The 4sσ level of NH⁷⁺ at R = 6 bohr

An electron in ℝ³ has H = −½Δ − 7/r_A − 1/r_B in atomic units, with A and B fixed 6 apart. In ξ = (r_A+r_B)/6 and η = (r_B−r_A)/6, 4sσ has axial angular momentum m = 0, 3 nodes in ξ and no node in η. We enclose the 4sσ eigenvalue E.

Bounds are rounded outwards (lower ones down, upper ones up). Gaps and percentages come from the printed numbers, unless stated otherwise.

At R = 0 the level is the 4s state of charge 8, at −2. At large R, 4sσ becomes A's n = 4 parabolic state with n₁ = 3, n₂ = 0, at −49/32. The multipole series −49/32 − 1/R + 18/(7R²) − 312/(49R³) estimates −1.6560, without proof.

With E = −(1/18)p², 2r_Ar_B(H−E) splits into
X = −∂(ξ²−1)∂ + p²(ξ²−1) − 48ξ on ξ > 1 and Y = −∂(1−η²)∂ + p²(1−η²) − 36η on |η| < 1.
Let α be X's fourth eigenvalue, and β Y's lowest. Both grow with p, and they cancel at the p of 4sσ. So any p and λ with α ≥ λ ≥ −β prove E ≥ −(1/18)p², and the reverse inequalities prove the reverse.

For a lower bound take p = 5.46 and λ = 23.2, and put ν = 48/2p = 400/91 and x = 10.92(ξ−1). Expand in Laguerre functions, f = e^(−x/2) Σ cₖLₖ(x). X is the diagonal 21.84(k+1/2) − ν(ν−1) − 48, plus D†D with D = x d/dx + x/2 − 309/91. D†D is a sum of squares that link neighbouring k. Dropping the squares that reach k ≥ 5 can only lower X − 23.2. It leaves a diagonal tail ≥ 33.9 and this form, exact in the proof and rounded here:
−75.21c₀² − 53.37c₁² − 31.53c₂² − 9.686c₃² + 12.15c₄² + (3.396c₀ + c₁)² + (2.396c₁ + 2c₂)² + (1.396c₂ + 3c₃)² + (0.3956c₃ + 4c₄)².
Gaussian elimination, here and below on the exact form, gives the pivots −63.7 (c₀), −46.4 (c₁), −25.1 (c₂), 0.170 (c₃), 13.4 (c₄). Each negative one counts an eigenvalue under λ, and with 3 negative pivots, α ≥ 23.2.

On series Σ (2l+1)uₗPₗ(η) of Legendre polynomials, Y + 23.2 has the form Σ [(2l+1)(l²+l−12.8)uₗ² + 36(l+1)(uₗ−uₗ₊₁)² + 29.8116(l+1)(l+2)(uₗ−uₗ₊₂)²/(2l+3)]. Dropping the squares that reach l ≥ 8 leaves a tail ≥ 59.2 and this symmetric 8×8 band matrix:
l | diagonal | to l+1 | to l+2 | pivot
0 | 43.07 | −36 | −19.87 | 43.1
1 | 111.4 | −72 | −35.77 | 81.3
2 | 217.0 | −108 | −51.11 | 111
3 | 348.4 | −144 | −66.25 | 138
4 | 521.2 | −180 | −81.30 | 174
5 | 747.8 | −216 | −96.31 | 262
6 | 928.9 | −252 | – | 431
7 | 996.3 | – | – | 627
With no negative pivot, β ≥ −23.2 and E ≥ −(1/18)(5.46)² ≥ −1.657.

For an upper bound keep every square, but set the coefficients with k ≥ 5 or l ≥ 8 to zero, which can only raise α and β. At p = 5.43, λ = 23 and ν = 800/181, X − 23 gives
−75.26c₀² − 53.54c₁² − 31.82c₂² − 10.10c₃² + 11.62c₄² + (3.420c₀ + c₁)² + (2.420c₁ + 2c₂)² + (1.420c₂ + 3c₃)² + (0.4199c₃ + 4c₄)² + (−0.5801c₄)²,
with pivots −63.6 (c₀), −46.5 (c₁), −25.3 (c₂), −0.202 (c₃), 41.9 (c₄), so α < 23. Y + 23 gives Σ [(2l+1)(l²+l−13)uₗ² + 36(l+1)(uₗ−uₗ₊₁)² + 29.4849(l+1)(l+2)(uₗ−uₗ₊₂)²/(2l+3)], which is about −374 at (u₀, u₁, u₂, u₃, u₄, u₅, u₆, u₇) = (50, 43, 31, 19, 10, 5, 2, 1). So β < −23 and E < −1.638.

Keeping N Laguerre and L Legendre terms, and tuning p, gives these bounds on E. The spreads are the distances between the two bounds on α, and on β, at the true p.
N | L | α spread | β spread | lower | upper | gap/(−E) | time
0 | 0 | – | – | −2.48 | none | – | 8 ms
5 | 2 | 0.001 | 30 | −2.05 | −1.22 | 50% | 10 ms
5 | 4 | 0.001 | 9 | −1.85 | −1.57 | 17% | 9 ms
5 | 6 | 0.001 | 1 | −1.681 | −1.641 | 2.4% | 7 ms
5 | 8 | 0.001 | 0.05 | −1.6493 | −1.6477 | 0.097% | 8 ms
5 | 10 | 0.001 | 0.0008 | −1.648000 | −1.647941 | 0.0036% | 8 ms
6 | 12 | 2×10⁻⁵ | 6×10⁻⁶ | −1.64795864 | −1.64795786 | 4.7×10⁻⁵% | 7 ms
8 | 14 | 2×10⁻⁸ | 2×10⁻⁸ | −1.6479580968 | −1.6479580955 | 7.9×10⁻⁸% | 8 ms
The first row, with no squares, solves 14p + 24/p − 576/p² = 84. With long cuts but one whole group of squares omitted, the bound is −1.95 without D†D (18% too low), −1.82 without p²(1−η²) (10% too low) and −1.741 without 36(1−η) (5.6% too low). The estimate −1.6560 was 0.49% too low.

Uncertified, the eigenfunctions of X and Y for 4sσ have ⟨ξ⟩ = 1.588, ⟨ξ²⟩ = 2.752, ⟨η⟩ = 0.924 and ⟨η²⟩ = 0.859. So ⟨1/r_A⟩ = (1/3)(1.588 + 0.924)/(2.752 − 0.859) = 0.442, ⟨1/r_B⟩ = (1/3)(1.588 − 0.924)/(2.752 − 0.859) = 0.117. Their unrounded values give ⟨−½Δ⟩ = 1.57 and, by the virial theorem, dE/dR = 0.014.

Going through the united atom's n = 4 shell, cuts that reach a gap of 0.01% before rounding give:
level | ξ, η nodes | p | N | L | E
4sσ | 3, 0 | 5.4 | 5 | 10 | [−1.6480, −1.6479]
4pσ | 2, 1 | 5.5 | 4 | 12 | [−1.6717, −1.6715]
4pπ | 2, 0 | 5.5 | 4 | 10 | [−1.6585, −1.6584]
4dσ | 1, 2 | 5.6 | 4 | 13 | [−1.7134, −1.7132]
4dπ | 1, 1 | 5.5 | 4 | 11 | [−1.6889, −1.6887]
4dδ | 1, 0 | 5.5 | 3 | 10 | [−1.6717, −1.6715]
4fσ | 0, 3 | 5.8 | 3 | 14 | [−1.8542, −1.8541]
4fπ | 0, 2 | 5.6 | 3 | 12 | [−1.7509, −1.7506]
4fδ | 0, 1 | 5.6 | 3 | 11 | [−1.7121, −1.7120]
4fφ | 0, 0 | 5.5 | 3 | 9 | [−1.6883, −1.6882]
This proves 4fσ < 4fπ < 4dσ < 4fδ < 4dπ < 4fφ < (4pσ, 4dδ, overlapping) < 4pπ < 4sσ.